A particle in a floor plan of 15 rectangles

· · A B · · ·
· C D · · · ·
· E F · · · ·
· G H I J K L
M N · · O · ·

The columns are 3, 2, 1, 1, 1, 4 and 2 wide, and the rows, from the top, 4, 4, 4, 2 and 3 high. Bound the lowest eigenvalue λ of the continuum −∇² in the lettered region, with ψ = 0 on its walls. How is the kinetic energy shared between the directions?

Bounds, including the ranges in percent, are rounded outwards (lower ones down, upper ones up). Gaps and those ranges come from the printed bounds.

Enlarging the region lowers λ, so the enclosing 14×17 box gives λ ≥ π²(1/196 + 1/289) ≥ 0.08450. Rounding it into a disc of the same area 72 also lowers it (Faber–Krahn), so λ ≥ 2.4048²π/72 ≥ 0.2523. Along a wall-to-wall chord of length ℓ, the kinetic energy is at least π²/ℓ² per unit probability. Summed over the axis-parallel chords through a point, 1/ℓ² is 1/196 + 1/121 = 317/23716 in H; 1/169 + 1/121 = 290/20449 in G; 1/169 + 1/25 = 194/4225 in N; 1/121 + 1/25 = 146/3025 in J; 1/196 + 1/9 = 205/1764 in D and F; 1/169 + 1/9 = 178/1521 in C and E; and no less in A, B, I, K, L, M and O. So λ ≥ 317π²/23716 ≥ 0.1319.

The inscribed 3×10 rectangle CDEFGH gives λ ≤ 109π²/900 ≤ 1.196. A better trial state mixes the normalized ground states of three rectangles, each extended by zero: u₁ on CDEFGH (3×10, level 1.196), u₂ on CEGN (2×13, level 2.526) and u₃ on GHIJKL (11×2, level 2.549). Where they overlap, (∫uᵢuⱼ, ∫∇uᵢ·∇uⱼ) is (0.734, 0.849) for u₁u₂; (0.0473, 0.00853) for u₁u₃; (0.0620, 0.00869) for u₂u₃. These are rounded to the safe side, and ψ = 50u₁ + u₂ + 2u₃ has ∫ψ² ≥ 2588.108 and ∫|∇ψ|² ≤ 3089.36276, so λ ≤ 1.194.

Hersch's method gives each shared edge its own number p, and adds p∫ψ² over that edge to the energy on one side and −p∫ψ² on the other, which changes nothing in total. Each rectangle then separates into intervals with these Robin coefficients at their ends (∞ at walls), and λ is at least the lowest rectangle's level. The table gives each interval's two coefficients and its ground state, with rounded constants and coordinates measured within the rectangle, and adds up the exact levels, each rounded down.

rectangle | x ends: ground state | y ends: ground state | level ≥
A | (∞, 0.8): sin(1.96x) | (−1.6, ∞): sinh(1.60(4−y)) | 3.836 − 2.560 = 1.276
B | (−0.8, ∞): sin(0.759(1−x)) | (∞, ∞): sin(πy/4) | 0.576 + 0.616 = 1.192
C | (∞, 0.6): sin(1.05x) | (−0.2, ∞): sin(0.190(4−y)) | 1.093 + 0.036 = 1.129
D | (−0.6, ∞): sin(1.05(1−x)) | (−0.1, 1.6): sin(0.261(4−y) + 0.16) | 1.108 + 0.067 = 1.175
E | (∞, 0.5): sin(1.01x) | (0, 0.2): cos(0.198y) | 1.028 + 0.039 = 1.067
F | (−0.5, ∞): sin(1.17(1−x)) | (−0.5, 0.1): cosh(0.511(4−y) + 0.20) | 1.358 − 0.262 = 1.096
G | (∞, 0.5): sin(1.01x) | (0.1, 0): cos(0.216(2−y)) | 1.028 + 0.046 = 1.074
H | (−0.5, 1.1): sin(0.204(1−x) + 0.18) | (∞, 0.5): sin(1.01y) | 0.041 + 1.028 = 1.069
I | (−1.1, 0.9): cosh(1.13(1−x) + 1.1) | (∞, ∞): sin(πy/2) | −1.269 + 2.467 = 1.198
J | (−0.9, 1.1): sinh(0.862(1−x) + 1.1) | (2.9, ∞): sin(1.35(2−y)) | −0.743 + 1.829 = 1.086
K | (−1.1, 1.2): sinh(1.10(4−x) + 1.6) | (∞, ∞): sin(πy/2) | −1.210 + 2.467 = 1.257
L | (−1.2, ∞): sinh(1.18(2−x)) | (∞, ∞): sin(πy/2) | −1.390 + 2.467 = 1.077
M | (∞, −0.3): sin(0.181x) | (∞, ∞): sin(πy/3) | 0.032 + 1.096 = 1.128
N | (0.3, ∞): sin(0.940(2−x)) | (∞, −0.1): sin(0.451y) | 0.883 + 0.203 = 1.086
O | (∞, ∞): sin(πx) | (∞, −2.9): sinh(2.90y) | 9.869 − 8.410 = 1.459

Hence λ ≥ 1.067, set by E. Subdividing tightens this. Each row below uses the optimal p on its grid for the lower bound, and Rayleigh–Ritz with piecewise biquadratic functions for the upper one. Graded parts grow as 1:3:5:… from both ends.

parts per side | numbers p | functions | lower | upper | gap/upper | time
1 | 16 | 33 | 1.089 | 1.177 | 7.5% | 7 ms
2 equal | 92 | 185 | 1.129 | 1.165 | 3.1% | 30 ms
4 equal | 424 | 849 | 1.148 | 1.162 | 1.2% | 50 ms
8 equal | 1808 | 3617 | 1.1551 | 1.1605 | 0.47% | 0.2 s
8 graded | 1808 | 3617 | 1.1574 | 1.1601 | 0.23% | 0.2 s
16 graded | 7456 | 14913 | 1.15922 | 1.15992 | 0.060% | 0.9 s

The certificate's 1.067 closes 90% of the gap between Faber–Krahn's 0.2523 and the upper bound 1.15992.

Let T be the ground state's kinetic energy along the x axis. Multiplying that term by t is the same as dividing lengths along the axis by √t, and the new level is at most 1.15992 + (t − 1)T.

t | lower | upper | hence
0.25 | 0.35415 | 0.35445 | T ≤ 1.08
0.64 | 0.77866 | 0.77921 | T ≤ 1.06
0.81 | 0.95994 | 0.96071 | T ≤ 1.06
1.21 | 1.3685 | 1.3708 | T ≥ 0.993
1.44 | 1.5528 | 1.5569 | T ≥ 0.892
4 | 2.6050 | 2.6101 | T ≥ 0.481

With 1.15922 ≤ λ ≤ 1.15992, T is 85% to 92% of λ along x (the best trial state has 89.2%).